Raising a lower bound with many small moment matrices: one C–S σ bond and two lone pairs of thiirene

Thiirene (C₂H₂S, SMILES C1=CS1, with its heavy atoms numbered from the left). Bond lengths in Å: C2–S 1.84. We keep 6 electrons in 4 localized RHF/6-31G orbitals, and freeze the other 24. Filled in the mean field: 1 = s(S), 2 = σ(C2–S), 3 = p(S). Empty: 4 = σ*(C2–S).

Let a_p and b_p remove an up and a down electron from orbital p, and E_pq = a_p†a_q + b_p†b_q. Then H = Σ h_pq E_pq + ½ Σ (pq|rs) (E_pq E_rs − δ_qr E_ps) is defined by these rounded integrals, with h_pq = h_qp and (pq|rs) = (qp|rs) = (rs|pq). Any others are set to zero. That can drop small repulsion integrals, apart from their mean field, which we add to h. With that and the rounding, this H is only a model of the active space. Energies are in millihartree.
h11 = −2846, h22 = −2564, h33 = −2403, h44 = −1949, h12 = −205, h14 = 77, h24 = 270
(11|11) = 550, (11|22) = 374, (11|33) = 471, (11|44) = 372, (22|22) = 514, (22|33) = 370, (22|44) = 479, (33|33) = 476, (33|44) = 357, (44|44) = 488
(12|12) = 40, (13|13) = 98, (14|14) = 50, (23|23) = 19, (24|24) = 127, (34|34) = 16
(11|14) = 25, (11|24) = −101, (22|12) = 40, (22|14) = −54, (22|24) = 32, (33|12) = 16, (33|14) = −8, (33|24) = −77, (44|12) = 18, (44|14) = −38, (44|24) = 55
(12|14) = −39, (12|24) = −10, (13|23) = 15, (13|34) = −13, (14|24) = −16, (23|34) = −16

E₀ is the lowest energy of this finite-basis H for 6 electrons with total spin 0. ⟨H⟩ is linear in the moments γ_pq = ⟨E_pq⟩ and Γ(pq|rs) = ⟨E_pq E_rs⟩ − δ_qr γ_ps, the spin-free one- and two-electron reduced density matrices (RDMs). As H is real, we can take the state to be real, with γ_pq = γ_qp and Γ(pq|rs) = Γ(rs|pq) = Γ(qp|sr). Minimizing ⟨H⟩ over all values of the moments that meet a chosen set of necessary conditions is a semidefinite program, and gives a lower bound (the variational 2-RDM method, or bootstrap).

Our operators are the excitations E_pq, the triplet excitations M_pq = √6 b_p†a_q, the singlet pairs S_pq = b_q a_p + b_p a_q, the triplet pairs T_pq = √6 a_q a_p, the hole pairs S† and T†, and c_p = √2 a_p and c†. The square roots only clear fractions. Averaging a state over all directions of its spin leaves γ and Γ unchanged, so we always do so, for trial states too. Then γ and Γ determine the averages of our operators' products. Normal ordering gives
⟨E_pq†E_rs⟩ = δ_pr γ_qs + Γ(qp|rs)
⟨M_pq†M_rs⟩ = 3δ_pr γ_qs − Γ(qp|rs) − 2Γ(qs|rp)
⟨S_pq†S_rs⟩ = Γ(pr|qs) + Γ(ps|qr)
⟨T_pq†T_rs⟩ = Γ(pr|qs) − Γ(ps|qr)
⟨c_p†c_q⟩ = γ_pq
For holes, replace γ_pq by 2δ_pq − γ_pq, and add 2δ_pq w_rs + 2δ_rs w_pq − δ_ps w_rq − δ_rq w_ps to each Γ(pq|rs), where w = δ − γ.

The N-representability conditions that we impose are:
- Sum rules, two for the number of electrons and one for the total spin: R = Σ γ_pp − 6, R_pq = Σ_r Γ(pq|rr) − 5γ_pq and V_pq = Σ_r Γ(pr|rq) + γ_pq are zero.
- Box bounds: 0 ≤ γ_pp ≤ 2, 0 ≤ Γ(pp|qq) ≤ 4, and any other γ is within ±1 and Γ within ±2.
- ⟨A†A⟩ ≥ 0 for each single operator A above.
- The square O†O has ⟨O†O⟩ ≥ 0 for every real combination O of the operators in a chosen basis, so that their moment matrix ⟨A†B⟩ is positive semidefinite. It has a block for each type of operator, and the constant 1 counts as type E. Complete blocks give the P (S, T), Q (S†, T†) and G (E, M) conditions. With only two holes, Q alone would already be exact.

This H is small enough to diagonalize, so we do that first. To make a trial state, we take the main kets of the exact lowest state, and optimize and round their amplitudes. This trial state, which we don't normalize, gives an upper bound. In its kets, pq creates the singlet pair a_p†b_q† + a_q†b_p†, and pp creates a_p†b_p†.
ψ = 100|11 22 33⟩ − 12|11 33 44⟩ − 3|12 33 44⟩ − 3|22 33 44⟩ − |11 22 44⟩ − |14 22 33⟩
Its energy is U ≈ −9557.300, and its correlation energy, counted from its first ket, is 17.3. The orbitals hold 2.00, 1.97, 2.00 and 0.03 electrons. By the gap we mean U minus the lower bound, and by a gain or loss a rise or fall of the lower bound. We also solve with complete blocks beforehand, and use that bound and E₀ to judge our progress and decide when to stop.

We start with an empty basis. The bound is then −12854.

Small matrices are cheaper than large ones, so instead of enlarging that basis we now choose small sets of operators of one type, and require each set's own moment matrix to be positive semidefinite. Sets may overlap. A step can start a new set, extend one, or merge two, and its cost is the number of new entries below the diagonal. At each step we look for moves that would rule out the current minimizer, and shortlist them by cheap estimates that use ψ. We try each candidate by solving again, and keep the one that gains most for its cost. Those that we show or work through are picked afterwards: the best of each sort of move, and a random sample of the others. Choices are made before rounding, and ties or very near ties are broken arbitrarily. Gains, losses and computed bounds follow from the rounded gaps, so a very small gain or loss shows as zero. Moments, matrix entries, weights and other diagnostics are each rounded from unrounded values, so they can disagree in the last digits, or show as zero when small. Numbers are computed in floating point unless they are called proved. Proved bounds are rounded outwards, and the windows between them come from the printed numbers. By the minimizer we mean the optimal moments, taken near their analytic centre if they aren't unique.

The dual solution is a certificate: it writes ⟨H⟩ as the bound plus nonnegative terms, such as weighted squares. A term's slack is its value in ψ, so the slacks add up to the gap and show where the bound, or ψ, falls short. In a tight certificate, an operator's square can therefore have a large weight only if the operator nearly annihilates ψ. A certificate's split into squares isn't unique, so squares that we quote in different places can come from different splits.

Step 1. The gap is 3297. We try 21 candidates, and show 5.
Terms with most slack, taking at most one from each block: 146(2 − Γ(12|41)) has 292; 136(2 + Γ(24|44)) has 273.
The off-diagonal moments that lower the minimizer's energy most, relative to ψ, are Γ(11|24) = 2 (0.00 in ψ; coefficient −202 in ⟨H⟩, counting every term with this moment), γ12 = 0.80 (0.01 in ψ; coefficient −410 in ⟨H⟩) and Γ(24|33) = 2 (0.00 in ψ; coefficient −154 in ⟨H⟩).
candidate | a violated O | ⟨O†O⟩ | in ψ | cost | gain
start {E32, E34} | E32 − E34 | −4.0 | <0.01 | 1 | 421
start {M11, M24} | M11 + M24 | −12 | 0.1 | 1 | 664
start {M24, M44} | M24 − M44 | −12 | 0.1 | 1 | 513
start {S24, S44} | S24 + S44 | −8.0 | 0.07 | 1 | 513
start {S11†, S33†} | S11† + S33† | −8.0 | 0.01 | 1 | 196
We start {M11, M24}.

Step 2. The gap is 2633. We try 23 candidates, and show 6.
The minimizer has Γ(24|33) = 2 (0.00 in ψ; coefficient −154 in ⟨H⟩), Γ(23|34) = 2 (0.00 in ψ; coefficient −32 in ⟨H⟩), γ22 = 2, γ24 = 0.5, γ44 = 0, Γ(22|33) = 4, Γ(23|32) = −2, Γ(33|44) = 0 and Γ(34|43) = 0. For O = M32 + M34,
⟨O†O⟩ = [3γ22 − 2Γ(22|33) − Γ(23|32)] + [3γ44 − 2Γ(33|44) − Γ(34|43)] + 2[3γ24 − Γ(23|34) − 2Γ(24|33)] = 0.00 + 0.00 − 9.00 = −9.00, against less than 0.01 in ψ.
candidate | a violated O | ⟨O†O⟩ | in ψ | cost | gain
add M14 to {M11, M24} | M11 − M14 | −12 | <0.1 | 2 | 356
add M33 to {M11, M24} | M24 + M33 | −12 | 0.1 | 2 | 474
start {M13, M34} | M13 + M34 | −12 | <0.1 | 1 | 52
start {M24, M33} | M24 + M33 | −12 | 0.1 | 1 | 474
start {M32, M34} | M32 + M34 | −9.0 | <0.01 | 1 | 224
start {S11†, S24†} | S11† − S24† | −8.0 | <0.01 | 1 | 156
We start {M24, M33}.

Step 3. The gap is 2159. We try 22 candidates, and show 8.
Terms with most slack: 127(2 + Γ(24|24)) has 224; 108(2 + Γ(11|14)) has 214; 98(2 + Γ(13|13)) has 196.
Off the diagonal, the energy is lowered most by Γ(11|24) = 2 (0.00 in ψ; coefficient −202 in ⟨H⟩), γ12 = 0.80 (0.01 in ψ; coefficient −410 in ⟨H⟩) and Γ(24|24) = −2 (−0.24 in ψ; coefficient 127 in ⟨H⟩).
The minimizer has Γ(13|13) = −2 (0.00 in ψ; coefficient 98 in ⟨H⟩) and Γ(12|14) = 2 (0.00 in ψ; coefficient −78 in ⟨H⟩). For A = S11†, B = S24† and C = S33†,
⟨A†A⟩ = 4 − 4γ11 + 2Γ(11|11) = 0
⟨A†B⟩ = 2Γ(12|14) = 4, ⟨B†B⟩ = 2 − γ22 − γ44 + Γ(22|44) + Γ(24|42) = 0
⟨A†C⟩ = 2Γ(13|13) = −4, ⟨B†C⟩ = 2Γ(23|43) = 4, ⟨C†C⟩ = 4 − 4γ33 + 2Γ(33|33) = 0
So O = A − B + C has ⟨O†O⟩ = −24, against less than 0.1 in ψ.
candidate | a violated O | ⟨O†O⟩ | in ψ | cost | gain
add M14 to {M11, M24} | M11 − M14 | −12 | <0.1 | 2 | 356
start {E13, E31} | E13 + E31 | −4.0 | 0.01 | 1 | 196
start {M11, M14} | M11 − M14 | −12 | <0.1 | 1 | 242
start {M13, M32} | M13 − M32 | −12 | <0.1 | 1 | 60
start {M21, M22} | M21 − M22 | −17 | <0.1 | 1 | 188
start {S22, S44} | S44 + 0.6 S22 | −3.4 | 0.92 | 1 | 227
start {S11†, S24†, S33†} | S11† − S24† + S33† | −24 | <0.1 | 3 | 416
start {S22†, S44†} | S22† + 0.6 S44† | −3.4 | 0.91 | 1 | 237
We start {M11, M14}.

Step 4. The gap is 1917. We try 24 candidates, and show 7.
The minimizer has Γ(13|13) = −2 (0.00 in ψ; coefficient 98 in ⟨H⟩), γ11 = 2, γ33 = 2, Γ(11|11) = 2 and Γ(33|33) = 2. For O = S11† + S33†,
⟨O†O⟩ = [4 − 4γ11 + 2Γ(11|11)] + [4 − 4γ33 + 2Γ(33|33)] + 4Γ(13|13) = 0.00 + 0.00 − 8.00 = −8.00, against 0.01 in ψ.
candidate | a violated O | ⟨O†O⟩ | in ψ | cost | gain
add M21 to {M11, M14} | M11 + M21 | −12 | <0.1 | 2 | 292
start {E13, E23} | E13 + E23 | −4.0 | 0.02 | 1 | 124
start {M11, M21} | M11 + M21 | −12 | <0.1 | 1 | 136
start {M13, M34} | M13 + M34 | −12 | <0.1 | 1 | 52
start {S11, S24} | S24 − 0.6 S11 | −3.4 | 1.4 | 1 | 150
start {S11†, S33†} | S11† + S33† | −8.0 | 0.01 | 1 | 196
start {S22†, S44†} | S22† + 0.6 S44† | −3.4 | 0.91 | 1 | 237
We start {S22†, S44†}.

Step 5. The gap is 1680. We try 24 candidates, and show 5.
candidate | a violated O | ⟨O†O⟩ | in ψ | cost | gain
add M21 to {M11, M24} | M21 + M24 | −13 | 0.2 | 2 | 188
add M21 to {M11, M14} | M14 + M21 | −12 | 0.1 | 2 | 291
start {E13, E23, E31} | E13 + E23 + E31 | −12 | <0.1 | 3 | 379
start {M21, M22} | M21 − M22 | −17 | <0.1 | 1 | 188
start {S11†, S33†} | S11† + S33† | −8.0 | 0.01 | 1 | 196
We start {S11†, S33†}.

Step 6. The gap is 1484. We try 24 candidates, and show 5.
Slack in each block or other part of the certificate, leaving out any that rounds to zero: box bounds 1477, single operators 1, M 5, S† 1.
The minimizer has Γ(11|12) = 2 (0.01 in ψ; coefficient 0 in ⟨H⟩), γ11 = 2.00, Γ(11|11) = 2.00, Γ(11|22) = 3.93 and Γ(12|21) = −1.96. For O = M11 + M21,
⟨O†O⟩ = [3γ11 − 3Γ(11|11)] + [3γ11 − 2Γ(11|22) − Γ(12|21)] − 6Γ(11|12) = 0.00 + 0.10 − 12.00 = −11.90, against less than 0.1 in ψ.
candidate | a violated O | ⟨O†O⟩ | in ψ | cost | gain
add M21 to {M11, M14} | M14 + M21 | −12 | 0.1 | 2 | 291
start {E13, E23} | E13 + E23 | −4.0 | 0.02 | 1 | 124
start {M11, M21} | M11 + M21 | −12 | <0.1 | 1 | 135
start {M12, M41} | M12 + 0.6 M41 | −5.1 | 2.1 | 1 | 148
start {M21, M22} | M21 − M22 | −17 | <0.1 | 1 | 188
We start {M21, M22}.

Step 7. The gap is 1296. We try 24 candidates, and show 6.
Terms with most slack: 78(2 − Γ(12|14)) has 156; 62(2 + Γ(13|32)) has 123.
Off the diagonal, the energy is lowered most by γ12 = 1 (0.01 in ψ; coefficient −410 in ⟨H⟩), Γ(11|24) = 2 (0.00 in ψ; coefficient −202 in ⟨H⟩), Γ(14|22) = 2 (−0.04 in ψ; coefficient −108 in ⟨H⟩) and Γ(24|44) = −2 (0.00 in ψ; coefficient 110 in ⟨H⟩).
The minimizer has Γ(12|14) = 2 (0.00 in ψ; coefficient −78 in ⟨H⟩). For A = S11† and B = S24†,
⟨A†A⟩ = 4 − 4γ11 + 2Γ(11|11) = 0
⟨A†B⟩ = 2Γ(12|14) = 4, ⟨B†B⟩ = 2 − γ22 − γ44 + Γ(22|44) + Γ(24|42) = 0
So O = A − B has ⟨O†O⟩ = −8.0, against less than 0.01 in ψ.
candidate | a violated O | ⟨O†O⟩ | in ψ | cost | gain
add S24† to {S11†, S33†} | S11† − S24† | −8.0 | <0.01 | 2 | 220
start {E12, E41} | E12 − 0.6 E41 | −1.7 | 0.71 | 1 | 145
start {E24, E44} | E24 + E44 | −3.9 | 0.10 | 1 | 90
start {M14, M21} | M14 + M21 | −12 | 0.1 | 1 | 156
start {M14, M44} | M14 − M44 | −12 | <0.1 | 1 | 10
start {S11†, S24†} | S11† − S24† | −8.0 | <0.01 | 1 | 156
We start {S11†, S24†}.

Step 8. The gap is 1140. We try 25 candidates, and show 7.
The minimizer has Γ(13|32) = −2 (−0.01 in ψ; coefficient 30 in ⟨H⟩), γ33 = 1.99, Γ(13|31) = −1.99 and Γ(23|32) = −1.96. For O = E13 + E23,
⟨O†O⟩ = [γ33 + Γ(13|31)] + [γ33 + Γ(23|32)] + 2Γ(13|32) = 0.00 + 0.03 − 4.00 = −3.97, against 0.02 in ψ.
candidate | a violated O | ⟨O†O⟩ | in ψ | cost | gain
add M12 to {M21, M22} | M12 − M21 | −12 | 0.1 | 2 | 209
add S44† to {S11†, S24†} | S11† + 0.6 S44† | −3.4 | 1.3 | 2 | 188
start {E12, E21} | E12 + E21 | −4.0 | 0.05 | 1 | 80
start {E13, E23} | E13 + E23 | −4.0 | 0.02 | 1 | 132
start {E13, E23, E34} | E13 + E23 − E34 | −12 | <0.1 | 3 | 247
start {M23, M34} | M23 + M34 | −12 | 0.1 | 1 | 64
start {c1†, c2†} | c1† + c2† | −2.0 | 0.02 | 1 | 129
We start {E13, E23}.

Step 9. The gap is 1008. We try 24 candidates, and show 8.
Slack by part: box bounds 1002, M 5, S† 1.
The minimizer has Γ(23|43) = 2 (0.00 in ψ; coefficient −32 in ⟨H⟩), γ22 = 1.96, γ33 = 1.99, γ44 = 0.05, Γ(22|44) = 0.02, Γ(24|42) = −0.01 and Γ(33|33) = 1.99. For O = S24† − S33†,
⟨O†O⟩ = [2 − γ22 − γ44 + Γ(22|44) + Γ(24|42)] + [4 − 4γ33 + 2Γ(33|33)] − 4Γ(23|43) = 0.00 + 0.02 − 8.00 = −7.98, against less than 0.01 in ψ.
candidate | a violated O | ⟨O†O⟩ | in ψ | cost | gain
merge {S11†, S33†} and {S11†, S24†} | S24† − S33† | −8.0 | <0.01 | 1 | 64
add M12 to {M21, M22} | M12 − M21 | −12 | 0.1 | 2 | 201
add S11† to {S22†, S44†} | S11† + S22† | −7.9 | 0.09 | 2 | 178
add S12† to {S11†, S33†} | S12† + S33† | −8.0 | <0.01 | 2 | 97
start {E14, E41} | E14 + 0.6 E41 | −1.7 | 0.64 | 1 | 91
start {M12, M21} | M12 − M21 | −12 | 0.1 | 1 | 79
start {S24, S44} | S24 + S44 | −7.9 | 0.07 | 1 | 91
start {c1†, c2†} | c1† + c2† | −2.0 | 0.02 | 1 | 120
We start {c1†, c2†}.

Step 10. The gap is 888. We try 24 candidates, and show 7.
Terms with most slack: 50(2 + Γ(14|14)) has 97; 47(2 − Γ(14|22)) has 96; 46(2 + Γ(24|44)) has 92.
Off the diagonal, the energy is lowered most by Γ(11|24) = 2 (0.00 in ψ; coefficient −202 in ⟨H⟩), Γ(14|22) = 2 (−0.04 in ψ; coefficient −108 in ⟨H⟩), Γ(24|44) = −2 (0.00 in ψ; coefficient 110 in ⟨H⟩) and Γ(14|14) = −2 (−0.06 in ψ; coefficient 50 in ⟨H⟩).
The minimizer has Γ(14|14) = −2 (−0.06 in ψ; coefficient 50 in ⟨H⟩), γ11 = 1.99, γ44 = 0.06, Γ(11|11) = 1.99 and Γ(44|44) = 0.05. For O = S11† + 0.6 S44†,
⟨O†O⟩ = [4 − 4γ11 + 2Γ(11|11)] + 0.36[4 − 4γ44 + 2Γ(44|44)] + 2.4Γ(14|14) = 0.02 + 1.39 − 4.80 = −3.39, against 1.3 in ψ.
candidate | a violated O | ⟨O†O⟩ | in ψ | cost | gain
merge {S22†, S44†} and {S11†, S24†} | S22† + 0.7 S11† − 0.7 S24† | −11 | 0.1 | 4 | 268
add S11† to {S22†, S44†} | S11† + S22† | −7.9 | 0.09 | 2 | 178
add S44† to {S11†, S24†} | S11† + 0.6 S44† | −3.4 | 1.3 | 2 | 187
start {E12, E21} | E12 + E21 | −3.9 | 0.05 | 1 | 79
start {M14, M44} | M14 − M44 | −12 | <0.1 | 1 | 10
start {M23, M34} | M23 + M34 | −12 | 0.1 | 1 | 64
start {S11†, S44†} | S11† + 0.6 S44† | −3.4 | 1.3 | 1 | 98
We start {S11†, S44†}.

Step 11. The gap is 790. We try 23 candidates, and show 7.
candidate | a violated O | ⟨O†O⟩ | in ψ | cost | gain
merge {S11†, S33†} and {S11†, S24†} | S24† − S33† | −8.0 | <0.01 | 1 | 64
merge {S11†, S24†} and {S11†, S44†} | S24† + 0.6 S44† | −3.4 | 1.4 | 1 | 89
add M41 to {M24, M33} | M24 + 0.6 M41 | −5.0 | 2.0 | 2 | 61
start {E24, E44} | E24 + E44 | −3.8 | 0.10 | 1 | 88
start {M13, M34} | M13 + M34 | −12 | <0.1 | 1 | 52
start {M23, M34} | M23 + M34 | −12 | 0.1 | 1 | 64
start {S24, S44} | S24 + S44 | −7.9 | 0.07 | 1 | 91
We start {S24, S44}.

Step 12. The gap is 699. We try 23 candidates, and show 7.
The minimizer has Γ(14|22) = 2 (−0.04 in ψ; coefficient −108 in ⟨H⟩), γ14 = −0.50 (−0.02 in ψ; coefficient 154 in ⟨H⟩), γ11 = 1.99, γ44 = 0.07, Γ(11|22) = 3.88, Γ(12|21) = −1.94, Γ(12|24) = 1.01, Γ(22|44) = 0.04 and Γ(24|42) = −0.02. For O = M21 + M24,
⟨O†O⟩ = [3γ11 − 2Γ(11|22) − Γ(12|21)] + [3γ44 − 2Γ(22|44) − Γ(24|42)] + 2[3γ14 − Γ(12|24) − 2Γ(14|22)] = 0.15 + 0.15 − 13.02 = −12.72, against 0.2 in ψ.
candidate | a violated O | ⟨O†O⟩ | in ψ | cost | gain
merge {S22†, S44†} and {S11†, S44†} | S11† + S22† | −7.9 | 0.09 | 1 | 80
add S22† to {S11†, S33†} | S22† + S33† | −7.9 | 0.07 | 2 | 117
start {E13, E32} | E13 + E32 | −4.0 | <0.01 | 1 | 59
start {M14, M44} | M14 − M44 | −12 | <0.1 | 1 | 10
start {M21, M24} | M21 + M24 | −13 | 0.2 | 1 | 49
start {M23, M32} | M23 − M32 | −12 | 0.1 | 1 | 37
start {S11†, S22†} | S11† + S22† | −7.9 | 0.09 | 1 | 79
We merge {S22†, S44†} and {S11†, S44†}.

Steps 13 to 24, showing only what we keep:
step | gap | choice | cost | gain
13 | 619 | start {E14, E22} | 1 | 76
14 | 543 | merge {S11†, S33†} and {S11†, S24†} | 1 | 64
15 | 479 | start {S12†, S44†} | 1 | 61
16 | 418 | start {S12†, S33†} | 1 | 60
17 | 358 | start {E14, E33} | 1 | 60
18 | 297.9 | start {S12†, S14†} | 1 | 53.4
19 | 244.5 | merge {S12†, S33†} and {S12†, S14†} | 1 | 52.0
20 | 192.5 | merge {E14, E22} and {E14, E33} | 1 | 42.9
21 | 149.6 | start {S14†, S22†} | 1 | 39.7
22 | 109.9 | start {S22†, S33†} | 1 | 38.0
23 | 71.9 | start {S33†, S44†} | 1 | 31.3
24 | 40.6 | start {M31, M34} | 1 | 21.2

We stop here to keep the program small. We end with 16 sets and 24 entries, for which the bound is −9576.66 and the gap is 19.36:
set | loss if removed
E13, E23 | 122.2
E14, E22, E33 | 186.0
M11, M24 | 133.4
M24, M33 | 494
M11, M14 | 265.3
M21, M22 | 160.5
M31, M34 | 21.2
S24, S44 | 90.6
S11†, S22†, S44† | 410
S11†, S24†, S33† | 416
S12†, S44† | 61.5
S12†, S14†, S33† | 162.3
S14†, S22† | 39.7
S22†, S33† | 37.8
S33†, S44† | 31.2
c1†, c2† | 118.6
Merging all the sets of each type would take 61 entries and leave a gap of 2.300.

Completing every block, which gives all of P, Q and G, would leave a gap of 0.066. Adding the T1 and T2 conditions as well, ⟨O†O + OO†⟩ ≥ 0 for every cubic O, would leave 0.066.

For a proof in whole numbers, we take the conditions that we chose, and leave out operators or split blocks wherever that loses little. We then search for whole numbers near their sum-of-squares certificate for 20⟨H⟩, by lattice reduction and simulated annealing, having found nothing good enough for ⟨H⟩, 2⟨H⟩, 4⟨H⟩ or 10⟨H⟩. Each Gram matrix Z below is given by its lower triangle. It is positive semidefinite, since in Gaussian elimination every pivot is positive, and so Σ Z_AB ⟨A†B⟩ ≥ 0.

E13: 1599
E23: 620 246
Pivots: 1599, 5.6

E14: 1169
E33: 526 245
E22: −518 −241 238
Pivots: 1169, 8.3, 0.93

M11: 1947
M24: 808 342
Pivots: 1947, 6.7

M33: 1983
M24: 834 352
Pivots: 1983, 1.2

M14: 636
M11: −420 318
Pivots: 636, 41

M22: 616
M21: −267 117
Pivots: 616, 1.3

M34: 1140
M31: 62 12
Pivots: 1140, 8.6

S24: 487
S44: 230 113
Pivots: 487, 4.4

S11†: 3807
S22†: 200 3641
S44†: 250 635 123
Pivots: 3807, 3630, 0.06

S24†: 4774
S11†: −390 696
S33†: −160 490 354
Pivots: 4774, 664, 6.1

S12†: 2448
S44†: −160 11
Pivots: 2448, 0.54

S12†: 571
S14†: −512 485
S33†: 150 −130 42
Pivots: 571, 26, 1.8

S14†: 266
S22†: −100 46
Pivots: 266, 8.4

S33†: 251
S22†: 95 36
Pivots: 251, 0.04

S33†: 1334
S44†: 80 5
Pivots: 1334, 0.20

c1†: 2694
c2†: 1379 711
Pivots: 2694, 5.1

Single squares, with |O|² = O†O: 1105|S23†|² + 1038|T24†|² + 613|T14†|²
Sum rules: −18971 R + 3681 R11 + 640 R12 − 1124 R14 + 1014 R22 − 1416 R24 + 5763 R33 + 3655 R44 − 392 V11 − 640 V12 − 396 V14 − 1710 V22 + 2696 V24 + 739 V33 + 721 V44
Subtract the averages of all these from 20⟨H⟩. For example, these coefficients of 20⟨H⟩ split as follows:
γ12: −8200 = −1602 (M) − 2758 (c†) − 3840 (sum rules)
γ14: 3080 = −2148 (M) + 5224 (sum rules) + 4 (remainder)
Γ(12|21): 800 = −117 (M) + 3019 (S†) − 2102 (sum rules)
Γ(13|31): 1960 = 1599 (E) − 12 (M) + 347 (sum rules) + 26 (remainder)
Γ(14|14): 1000 = 1000 (S†)
Γ(14|22): −2160 = −1036 (E) − 1124 (sum rules)
Γ(14|24): −640 = −640 (S†)
Γ(23|32): 380 = 246 (E) + 1105 (single squares) − 971 (sum rules)
Γ(24|24): 2540 = 2540 (S†)
The remainder is −191224 − 19γ11 + 4γ14 − 23γ33 + 16Γ(11|24) + 12Γ(11|44) − 2Γ(12|22) − 4Γ(12|24) + 80Γ(12|44) + 26Γ(13|31) + 4Γ(24|33) + 2Γ(33|44), which by the box bounds is at least −191576.
So E₀ ≥ −191576/20. The computed bound was −9576.66, so this shorter proof gives up 2.14.

With the trial state, we have proved −9578.80 ≤ E₀ ≤ −9557.30, a window of 21.50, or 1.2 times ψ's correlation energy. Our earlier diagonalization gave E₀ ≈ −9557.37, so the lower bound is off by 21.43 and the upper by 0.07.